15 + 4 unequal charges on the sphere S² with the Riesz repulsion 1/r²

19 classical particles lie on the unit sphere in ℝ³: 15 of kind A with charge q = 1 and 4 of kind B with charge q = 10. A pair at chord distance r has the energy qq′ times 1/r². Enclose the lowest total energy E₀.

Bounds are rounded outwards (lower ones down, upper ones up). Unless stated otherwise, gaps come from the printed bounds, and shares of the gap are rounded so that they add up.

With t = x·y = 1 − r²/2, two unit charges have f(t) = 1/(2 − 2t). The zonal polynomials of S² are P₁ = t, P₂ = (3t² − 1)/2, P₃ = (5t³ − 3t)/2, P₄ = (35t⁴ − 30t² + 3)/8, … By the addition theorem, Σ_ij z_i z_j P_k(t_ij) ≥ 0 for any weights z.

First take z = q. Then any h = Σ c_k P_k ≤ f with c₁, c₂, … ≥ 0 gives E₀ ≥ [3025c₀ − 415h(1)]/2, as Σq = 55 and Σq² = 415. That is the Delsarte–Yudin problem for M = 605/83 ≈ 7.289 equal particles. If their low multipoles vanished, a particle's partners would have Σ t^j = M⟨t^j⟩ − 1, with the uniform average ⟨t^j⟩, that is −1, 1.4297, −1, 0.4578, … The best h of degree m touches f at the nodes t of their Gauss or Radau rule, with weights w, and proves 207.5 Σ w f. The table uses the unrounded t and w.
m | t (w) | f(t) | lower bound
1 | −0.159 (6.29) | 0.4314 | 562
2 | −1 (1.4), 0.081 (4.89) | 0.2500, 0.5442 | 624.8
3 | −0.776 (2.18), 0.168 (4.11) | 0.2815, 0.6012 | 639.9

A single h touches f at the same t for all pairs, whatever their charges. Instead give pairs of the kinds a and b their own h_ab = c_ab + Σ G_k[a, b] P_k ≤ f. If the matrices G_k are positive semidefinite, each multipole term T_k = ½ Σ_ij q_i q_j G_k[a_i, a_j] P_k(t_ij) is nonnegative, and E is a constant plus Σ_pairs qq′(f − h_ab) + Σ T_k. A certificate of degree 4, checked in interval arithmetic, is
h_AA = 0.8229 + 1.311 P₁ + 1.233 P₂ + 0.967 P₃ + 0.472 P₄
h_AB = 0.7409 + 0.856 P₁ + 0.547 P₂ + 0.235 P₃ + 0.053 P₄
h_BB = 0.6176 + 0.559 P₁ + 0.243 P₂ + 0.058 P₃ + 0.006 P₄
The G_k pass an exact positivity test, with determinants 0.00011, 0.00041, 0.00086, 2.3×10⁻⁵. The constant is qq′c_ab for each pair, less ½q² Σ_k G_k[a, a] for each particle:
E₀ ≥ 105 × 0.8229 + 600 × 0.7409 + 600 × 0.6176 − 7.5 × 3.983 − 200 × 0.866 = 698.432.

Semidefinite programs give the best certificates. The middle columns are the dual optimum's nearest shell with at least 0.05 partners, as t (partners), and are uncertified.
degree | A around A | A around B | B around B | lower bound | seconds
1 | 0.089 (14) | −0.079 (15) | −0.278 (3) | 570 | 0.09
2 | 0.435 (9.06) | 0.2 (12.5) | −0.133 (2.31) | 645.1 | 0.1
4 | 0.737 (5.68) | 0.363 (8.84) | −0.128 (2.43) | 699.0 | 0.2
5 | 0.77 (4.03) | 0.413 (8.86) | −0.166 (2.23) | 707.3 | 0.3
7 | 0.798 (2.54) | 0.482 (8.12) | −0.333 (3) | 716.35 | 0.4
12 | 0.793 (2.52) | 0.494 (7.76) | −0.333 (3) | 717.11 | 0.7
20 | 0.794 (2.51) | 0.494 (7.76) | −0.333 (3) | 717.13 | 1.2

The best of 800 numerical descents (point group C2) has its nearest pairs in these ranges (up to four in a row).
pairs | t (partners) | energy of all such pairs
A around A | 0.84 to 0.72 (2.53), 0.54 (0.27), 0.44 to 0.34 (1.73), 0.27 (0.27) | 88.90
A around B | 0.53 to 0.4 (7), 0.31 (0.5), 0.13 (0.5), 0.02 (0.5) | 401.35
B around B | −0.1 (1), −0.43 to −0.46 (2) | 228.91
So 717.13 ≤ E₀ ≤ 719.16. Relative to the upper bound, the gap is 11% with a single h of degree 3, and with matrices 21% at degree 1, 10% at 2, 2.8% at 4, 1.6% at 5, 0.39% at 7, 0.29% at 12 and 0.28% at 20.

From unrounded values, the last gap comes from f − h on AB pairs (24%), f − h on AA pairs (18%), T₆ (16%), f − h on BB pairs (14%) and other terms, each no larger (28% in all). In the degree-20 certificate, the top eigenvectors of G₁, G₂, …, times the charges, weight a B 5.72, 3.78, 2, 0.46, −0.7, −1.32, −1.2, −0.13 times as much as an A, against the charge ratio 10.